Combining N-representability conditions on a budget: 7 electrons in 7 orbitals of the radical cation of pyrrolidine with its N–H12 bond stretched to 2.00 Å

C₄H₉N⁺, the radical cation of pyrrolidine (SMILES C1CCNC1, with its heavy atoms numbered from the left), with its N–H12 bond stretched from 1.01 to 2.00 Å. Bond lengths in Å: C3–H10, C5–H14 1.10. We keep 7 electrons in 7 localized ROHF/6-31G orbitals of the doublet, and freeze the other 32. Filled in the mean field: 1 = σ(N–H12), 2 = σ(C3–H10), 3 = σ(C5–H14). Half filled: 4 = p(N). Empty: 5 = σ*(N–H12), 6 = σ*(C3–H10), 7 = σ*(C5–H14).

H = Σ h_pq E_pq + ½ Σ (pq|rs)(E_pq E_rs − δ_qr E_ps), where E_pq = a_p†a_q + b_p†b_q, and a and b annihilate up and down electrons. Our bounds are for this finite model, defined by these rounded integrals, with h_pq = h_qp, (pq|rs) = (qp|rs) = (rs|pq) and all others zero. Repulsion integrals under 8 were replaced by their mean field. All energies are in millihartree.
h11 = −3069, h22 = −2663, h33 = −2663, h44 = −2830, h55 = −2169, h66 = −1750, h77 = −1750, h12 = −34, h13 = −34, h15 = −413, h16 = 8, h17 = 8, h23 = 6, h24 = 99, h25 = 14, h26 = −127, h34 = −99, h35 = 14, h37 = −127, h46 = −52, h47 = 52, h56 = −24, h57 = −24, h67 = −13
(11|11) = 628, (11|22) = 255, (11|33) = 255, (11|44) = 530, (11|55) = 463, (11|66) = 245, (11|77) = 245, (22|22) = 676, (22|33) = 160, (22|44) = 292, (22|55) = 205, (22|66) = 631, (22|77) = 158, (33|33) = 676, (33|44) = 292, (33|55) = 205, (33|66) = 158, (33|77) = 631, (44|44) = 625, (44|55) = 354, (44|66) = 283, (44|77) = 283, (55|55) = 548, (55|66) = 199, (55|77) = 199, (66|66) = 640, (66|77) = 157, (77|77) = 640
(14|14) = 69, (15|15) = 134, (24|24) = 16, (26|26) = 156, (34|34) = 16, (37|37) = 156, (45|45) = 14, (46|46) = 9, (47|47) = 9
(11|15) = 134, (11|16) = −8, (11|17) = −8, (11|24) = −39, (11|26) = 23, (11|34) = 39, (11|37) = 23, (11|46) = 28, (11|47) = −28, (22|14) = −10, (22|15) = 36, (22|24) = 52, (22|25) = −14, (22|26) = 9, (22|34) = 17, (22|37) = 17, (22|46) = −20, (22|47) = −11, (33|14) = 10, (33|15) = 36, (33|24) = −17, (33|26) = 17, (33|34) = −52, (33|35) = −14, (33|37) = 9, (33|46) = 11, (33|47) = 20, (44|15) = 147, (44|24) = −47, (44|26) = 34, (44|34) = 47, (44|37) = 34, (44|46) = 33, (44|47) = −33, (55|15) = −35, (55|24) = −22, (55|25) = 10, (55|26) = 13, (55|34) = 22, (55|35) = 10, (55|37) = 13, (55|46) = 15, (55|47) = −15, (66|14) = −8, (66|15) = 34, (66|24) = 49, (66|25) = −13, (66|26) = −11, (66|34) = 16, (66|37) = 17, (66|46) = −24, (66|47) = −11, (77|14) = 8, (77|15) = 34, (77|24) = −16, (77|26) = 17, (77|34) = −49, (77|35) = −13, (77|37) = −11, (77|46) = 11, (77|47) = 24
(12|14) = −8, (13|14) = 8, (14|45) = 25, (15|24) = −15, (15|26) = 9, (15|34) = 15, (15|37) = 9, (15|46) = 12, (15|47) = −12, (24|26) = −13, (24|46) = −8, (26|46) = 25, (34|37) = 13, (34|47) = −8, (37|47) = −25

What is the best lower bound on the energy E of the lowest doublet that we can find, if the conditions that we add to P, Q and G may cost 5000 in all? The variational 2-RDM (two-electron reduced density matrix) lower bound, or bootstrap, is a semidefinite program. Its unknowns are the one- and two-body moments (expectation values), and it minimizes ⟨H⟩ under conditions that the true state meets. The moments that it finds, the minimizer, need not be those of any state. They can be taken real, and averaged over spin rotations. For an open shell, averaging over rotations makes the program smaller but the bound weaker. We start with the sum rules ⟨N⟩ = 7, ⟨E_pq N⟩ = 7⟨E_pq⟩ and ⟨S²⟩ = ¾, and with ⟨O†O⟩ ≥ 0 for every O that removes two electrons (the P condition), adds two (Q) or moves one (G).

For orbital 1, say, α1 = a1†a1, β1 = b1†b1, α1′ = 1 − α1, n1 = E11, m1 = 2 − n1, q1 = n1 − 1, S1 is its spin, and z1, s1 and d1 project on zero, single and double occupation. A configuration lists the number of electrons in each orbital. The upper bound comes from a truncated configuration-interaction (CI) trial state, here CISDT (up to three electrons moved from 2221000), at −12886.107. Its main configurations, with their weights rounded down, are 2221000 94.6%, 0221200 1.9%, 1221100 1.6%, 2021020 0.74%, 2201002 0.74%, 1212100 0.03%. We build several such states with the help of full CI, which is affordable here, and pick one with a small error. Full CI also guides the search, by showing how much is left to gain. Numbers are computed in floating point unless they are called proved. Proved bounds are rounded outwards. Unproved energies and gains can be off by 1 in their last digit, as we round them so that they add up. Working uses the printed numbers, an expectation value given without working uses the unrounded moments, and a 0 may be a small number rounded.

P, Q and G give −12893.137, which leaves a gap of 7.030. We show a few of the moments, rounded, in units of 10⁻⁴. We mostly pick ones that differ a lot from the trial state's, or that a test below depends on.
moment | meaning | trial state | minimizer
d5 | σ*(N–H12) doubly occupied | 198 | 263
d7 | σ*(C5–H14) doubly occupied | 78 | 90
n5 | electrons in σ*(N–H12) | 574 | 832
q4 | excess electrons in p(N) | 3 | −123
z1 | σ(N–H12) empty | 197 | 294
m1n5 | holes in σ(N–H12) times electrons in σ*(N–H12) | 965 | 1301
E51² | a pair from σ(N–H12) to σ*(N–H12) | −2726 | −3136
Against the trial state, the minimizer changes the terms of H that move no electrons by +12.31. Among the others, it saves most on moving a pair from σ(N–H12) to σ*(N–H12) (−5.50), then an electron from σ(N–H12) to σ*(N–H12) (−3.28), then a pair from σ(C3–H10) to σ*(C3–H10) (−2.24).

Erdahl's T1 condition is ⟨O†O + OO†⟩ ≥ 0 for any sum O of products of three annihilators. The three-body terms cancel. T2 is like T1, but for products of a creator followed by two annihilators. The negative eigenvalues of the whole T1 matrix, over spin orbitals, add up to −1848 in those units, with most weight on products of the orbitals 145 (13%), 246 (12%), 347 (12%) and 256 (9%). Those of T2 add up to −6180, led by 1†14 (7%), 1†15 (6%), 2†24 (3%) and 3†34 (3%).

To find the numbered tests, we scan thousands of simple inequalities at the minimizer, and pick a few that it breaks, favouring short ones with a large estimated gain.

(1) An odd number of electrons in σ(N–H12) leaves a net spin. With Y = m1 − 2 n5 + 1 and T = S1 + 2 S7, Y + 2Tz is odd, so its square is at least 1, and averaging over rotations gives 3Y² + 4T² ≥ 3.
⟨Y²⟩ = ⟨1 + 3 m1 + 2 z1 + 8 d5 − 4 m1n5⟩ = 10000 + 3(691) + 2(294) + 8(263) − 4(1301) = 9561
⟨T²⟩ = ⟨¾ s1 + 3 s7 + 4 S1·S7⟩ = ¾(103) + 3(4) + 4(4) ≈ 105
⟨3Y² + 4T² − 3⟩ = 3(9561) + 4(105) − 30000 = −897, which is impossible. The trial state gives 82.

(2) X = n5 − m1, the electrons in σ(N–H12) and σ*(N–H12) less 2, takes integer values, so X² ≥ X.
⟨X⟩ = ⟨n5 − m1⟩ = 832 − 691 = 141
⟨X²⟩ = ⟨m1 + n5 + 2 z1 + 2 d5 − 2 m1n5⟩ = 691 + 832 + 2(294) + 2(263) − 2(1301) = 35
⟨½X(X − 1)⟩ = ½(35) − ½(141) = −53, which is impossible. The trial state gives 0.4.

(3) The spin of p(N) can couple to σ(N–H12) only while that holds one electron, and S1·S4 is −¾ in a singlet and ¼ in a triplet. So S1·S4 ≤ ¼ s1.
⟨¼ s1 − S1·S4⟩ = ¼(103) − 57 ≈ −31, which is impossible. The trial state gives 35.

(4) An odd number of electrons in σ(N–H12) leaves a net spin. With Y = m1 − 2 n5 + 1 and T = S1 − 2 S7, Y + 2Tz is odd, so 3Y² + 4T² ≥ 3.
⟨Y²⟩ = ⟨1 + 3 m1 + 2 z1 + 8 d5 − 4 m1n5⟩ = 10000 + 3(691) + 2(294) + 8(263) − 4(1301) = 9561
⟨T²⟩ = ⟨¾ s1 + 3 s7 − 4 S1·S7⟩ = ¾(103) + 3(4) − 4(4) ≈ 73
⟨3Y² + 4T² − 3⟩ = 3(9561) + 4(73) − 30000 = −1025, which is impossible. The trial state gives 83.

Braces limit O to some orbitals. Doublet or quartet limits O to that spin. We can ask that a few orbitals have a positive reduced density matrix, with only the electron numbers and spins that the other orbitals can complete. Its higher moments are new unknowns, shared with any other condition on those orbitals. Three-positivity is ⟨O†O⟩ ≥ 0 for every O with terms of degree one and three, with the three-body moments as new unknowns.
A condition's cost is its number of Lagrange multipliers: one for an equation or inequality, and r(r + 1)/2 for each spin block with r rows, which makes 3724 for P, Q and G. Its least eigenvalue is that of its matrix at the current minimizer, in the moments' units, with a row for each distinct product of operators. Its gain is the rise in the bound when we add it and solve again. A density matrix has a row for each allowed state. Higher moments are chosen to make the least eigenvalue as large as possible, even where kept conditions share them.
These are the candidates, each tried on its own. Some come from the tests. The others are of types drawn at random, with any orbitals picked from many choices for a large estimated gain, at this minimizer or at the one with another candidate added.
condition | cost | least eigenvalue | gain
(a) (4) alone | 1 | – | 0.356
(b) density matrix of {1,5} | 15 | −11 | 0.732
(c) density matrices of {1,4,5}, {1,4,7}, {2,3,4} and {3,4,7} | 420 | −10 | 3.002
(d) quartet T1 | 630 | −30 | 1.157
(e) T1 on {1,4,5,6,7} | 875 | −115 | 2.571
(f) T1 on {1,2,3,4,5} | 875 | −118 | 2.692
(g) three-positivity on {1,4,5} | 1094 | −108 | 2.617
(h) T1 on {1,2,3,4,6,7} | 2695 | −64 | 1.628

Do the gains add? We try some pairs.
conditions | cost | sum of their gains | gain together
(a) and (b) | 16 | 1.088 | 0.732
(a) and (d) | 631 | 1.513 | 1.447
(a) and (e) | 876 | 2.927 | 2.575
(a) and (g) | 1095 | 2.973 | 2.621
(b) and (c) | 435 | 3.734 | 3.002
(b) and (e) | 890 | 3.303 | 2.620
(b) and (h) | 2710 | 2.360 | 1.663
(c) and (f) | 1295 | 5.694 | 3.326
(d) and (h) | 3325 | 2.785 | 2.048
(e) and (f) | 1750 | 5.263 | 2.926
(e) and (g) | 1969 | 5.188 | 2.896
(g) and (h) | 3789 | 4.245 | 3.552
Of these pairs, (c) and (f) overlap most, by 2.368. No pair gains much more than its parts.

These are all the combinations that fit the budget and leave no room for another candidate.
conditions | cost | sum of their gains | gain together
(a), (b), (c), (d), (e), (f) and (g) | 3910 | 13.127 | 3.997
(a), (b), (c), (d), (e) and (h) | 4636 | 9.446 | 4.136
(a), (b), (c), (d), (f) and (h) | 4636 | 9.567 | 4.307
(a), (b), (c), (d), (g) and (h) | 4855 | 9.492 | 4.121
(a), (b), (c), (e), (f) and (h) | 4881 | 10.981 | 4.084
(a), (b), (e), (g) and (h) | 4680 | 7.904 | 3.625
(a), (b), (f), (g) and (h) | 4680 | 8.025 | 3.996
We keep (a), (b), (c), (d), (f) and (h). Adding up the separate gains would have chosen (a), (b), (c), (d), (e), (f) and (g), and lost 0.310.

The gap is now 2.723. What is still wrong with the minimizer?
moment | meaning | trial state | minimizer
m1 | holes in σ(N–H12) | 571 | 634
n5 | electrons in σ*(N–H12) | 574 | 642
m2n5 | holes in σ(C3–H10) times electrons in σ*(N–H12) | 10 | 49
m2n6 | holes in σ(C3–H10) times electrons in σ*(C3–H10) | 312 | 347
E51² | a pair from σ(N–H12) to σ*(N–H12) | −2726 | −2853
Against the trial state, the minimizer changes the terms of H that move no electrons by +6.39. Among the others, it saves most on moving a pair from σ(N–H12) to σ*(N–H12) (−1.70), then a pair from σ(C3–H10) to σ*(C3–H10) (−1.70), then a pair from σ(C5–H14) to σ*(C5–H14) (−1.67).

The negative eigenvalues of T1 add up to −179, led by 256 (14%), 357 (13%), 145 (8%) and 144 (8%). Those of T2 add up to −798, led by 4†26 (5%), 6†46 (5%), 6†56 (4%) and 7†57 (4%).

(5) This tests the amplitude for moving an electron from p(N) to σ*(N–H12) with the T1 operators u = a2a4b6, v = a2a5b6 and w = a2b5a6, writing (u,v) for ⟨u†v + vu†⟩.
(u,u) = ⟨α2α4β6 + α2′α4′β6′⟩ = ⟨¼ m2 + ¼ n6 − ¼ m2q4 − ¼ m2n6 + ¼ q4n6 + ⅓ S2·S4 − ⅓ S2·S6 − ⅓ S4·S6⟩ = ¼(186) + ¼(179) − ¼(9) − ¼(347) + ¼(1) + ⅓(−2) − ⅓(0) − ⅓(−3) ≈ 2.8
(v,v) = ⟨α2α5β6 + α2′α5′β6′⟩ = ⟨½ m2 − ¼ m2n5 − ¼ m2n6 + ¼ n5n6 + ⅓ S2·S5 − ⅓ S2·S6 − ⅓ S5·S6⟩ = ½(186) − ¼(49) − ¼(347) + ¼(39) + ⅓(−3) − ⅓(0) − ⅓(3) = 1.75
(w,w) = ⟨α2β5α6 + α2′β5′α6′⟩ = ⟨½ m2 − ¼ m2n5 − ¼ m2n6 + ¼ n5n6 − ⅓ S2·S5 + ⅓ S2·S6 − ⅓ S5·S6⟩ = ½(186) − ¼(49) − ¼(347) + ¼(39) − ⅓(−3) + ⅓(0) − ⅓(3) = 3.75
(u,v) = ⟨−a5†a4α2′ + a5†a4β6⟩ = ⟨−⅙ E54m2 + ⅓ E54n6 − ⅙ E52E24 + ⅙ E64E56⟩ = −⅙(−14) + ⅓(−10) − ⅙(−14) + ⅙(19) = 4.5
(u,w) = ⟨−a6†b5†b6a4⟩ = ⟨−⅙ E54n6 − ⅓ E64E56⟩ = −⅙(−10) − ⅓(19) ≈ −4.7
(v,w) = ⟨−a5†b6†b5a6⟩ = ⟨⅔ S5·S6⟩ = ⅔(3) = 2
For O = u − v + w, (O,O) = 2.8 + 1.75 + 3.75 − 2(4.5) + 2(−4.7) − 2(2) = −14.1, which is impossible. The trial state gives 7.6.

T2′ extends T2 by letting each of its two squares add its own single annihilators, on any of the same orbitals, to O.
Leaving out each addition in turn would lose 0.000, 0.000, 0.130, 0.276, 0.186 and 0.336. So the density matrix of {1,5}, for one, could now be dropped. For comparison, P, Q and G would leave 2.151 with all of T1 at a cost of 6958, or 1.387 with all of T2′ at a cost of 74781.

For the member of the multiplet with Sz = S, which S₊ annihilates, instead of the average over rotations, P, Q and G alone would cost 10675 and leave an energy gap of 2.330.

For the conditions that we kept, the Lagrange multipliers write H as a constant plus terms with nonnegative expectation values (a sum-of-squares certificate, too long to print). Rounding them and the trial state, checking in exact arithmetic and rounding the result outwards proves −12888.830 ≤ E ≤ −12886.107.
Evaluating the certificate in the trial state shows where the remaining gap is, rounded so as to add up: 0.332 in P, 0.201 in Q, 1.504 in G, 0.077 in the density matrices of {1,4,5}, {1,4,7}, {2,3,4} and {3,4,7}, 0.261 in quartet T1, 0.198 in T1 on {1,2,3,4,5} and 0.150 in T1 on {1,2,3,4,6,7}. The other conditions have under 0.001 each. Full CI gives −12887.314, so 1.207 of the gap is the trial state's own error.